Pair binding on the complete graph on 8 sites in the repulsive Hubbard model, over a range of U

The eight sites have one orbital each, and the 28 bonds are 1–2–…–8, 1–3, 1–4, 1–5, 1–6, 1–7, 1–8, 2–4, 2–5, 2–6, 2–7, 2–8, 3–5, 3–6, 3–7, 3–8, 4–6, 4–7, 4–8, 5–7, 5–8 and 6–8. The Hamiltonian is H = −t Σ hᵢⱼ + U Σ nᵢ↑nᵢ↓, where hᵢⱼ = Σσ (c†ᵢσ cⱼσ + h.c.) hops along a bond. Here t = 1, so energies are in units of t.

E(N) is the lowest energy of this finite model with N electrons, and Δ = E(8) + E(6) − 2E(7) is negative when a pair binds. What is its sign throughout 8 ≤ U ≤ 24?

Lower bounds are rounded down, and intervals where Δ's sign is proved are rounded inwards. Percentages come from the printed intervals.

The one-electron levels are −7 and 1 (seven times), so seven free electrons leave an open shell, with five in the seven orbitals at 1. Values on a grid prove nothing in between, but each E is a minimum of functions linear in U, and so is concave. It therefore lies above the chord through any two lower bounds, between their points, and below the straight line ⟨H(U)⟩ of any one trial state, whose slope is that state's number of doubly occupied sites. The lower bounds below come from verified Cholesky factorizations (the numbers of multiplets are 3136 for N = 6, 3920 for N = 7 and 4900 for N = 8; 63 s in all), and the lines from the lowest state at each point, rounded upwards.

U | E(6) ≥ | line above E(6) | E(7) ≥ | line above E(7) | E(8) ≥ | line above E(8)
8 | −7.0663 | −8.708 + 0.2053U | −5.3930 | −7.3952 + 0.2503U | −3.7840 | −6.1137 + 0.2913U
10 | −6.6998 | −8.3335 + 0.1634U | −4.9493 | −6.9113 + 0.1963U | −3.2688 | −5.5423 + 0.2274U
12 | −6.4056 | −7.9936 + 0.1324U | −4.5986 | −6.4759 + 0.1565U | −2.8634 | −5.028 + 0.1804U
14 | −6.1654 | −7.6899 + 0.1089U | −4.3168 | −6.0922 + 0.1269U | −2.5392 | −4.5752 + 0.1455U
16 | −5.9664 | −7.4204 + 0.0909U | −4.0866 | −5.7568 + 0.1044U | −2.2759 | −4.1806 + 0.1191U
20 | −5.6572 | −6.9701 + 0.0657U | −3.7354 | −5.2089 + 0.0737U | −1.8776 | −3.5398 + 0.0832U
24 | −5.4294 | −6.6144 + 0.0494U | −3.4821 | −4.7877 + 0.0545U | −1.5931 | −3.0519 + 0.0608U

The lines above the mean of E(6) and E(8) from U = 20 and 24 meet at U ≈ 21.798, at a height of −3.6321. The rival chord, under E(7), is at −3.6215 there and clears both ends too, so Δ < 0 on that whole interval. Between U = 10 and 8, the chord under E(7) minus the line −6.9379 + 0.1954U above the mean of E(6) and E(8) goes from 0.0346 to −0.0183, which gives Δ < 0 from 10 down to 8.692. The points were chosen one at a time, each near the middle of a long stretch that was still open. Using every interval's chords and the lines from its two ends, they decide this much:

point added | proved | share of the range left open
8 and 24 | Δ < 0 on (8, 8.24) and (23.56, 24) | 96%
16 | Δ < 0 on (8, 8.37), (15.42, 17.15) and (22.6, 24) | 78%
12 | Δ < 0 on (8, 8.63), (11.17, 13.24), (14.53, 17.15) and (22.6, 24) | 58%
20 | Δ < 0 on (8, 8.63), (11.17, 13.24) and (14.53, 24) | 24%
10 | Δ < 0 on (8, 13.24) and (14.53, 24) | 8.1%
14 | Δ < 0 on (8, 24) | 0%

Repulsion alone thus binds a pair here: at U = 12, two copies of the cluster gain at least 0.0708 (in units of t) by holding 6 and 8 electrons instead of 7 each.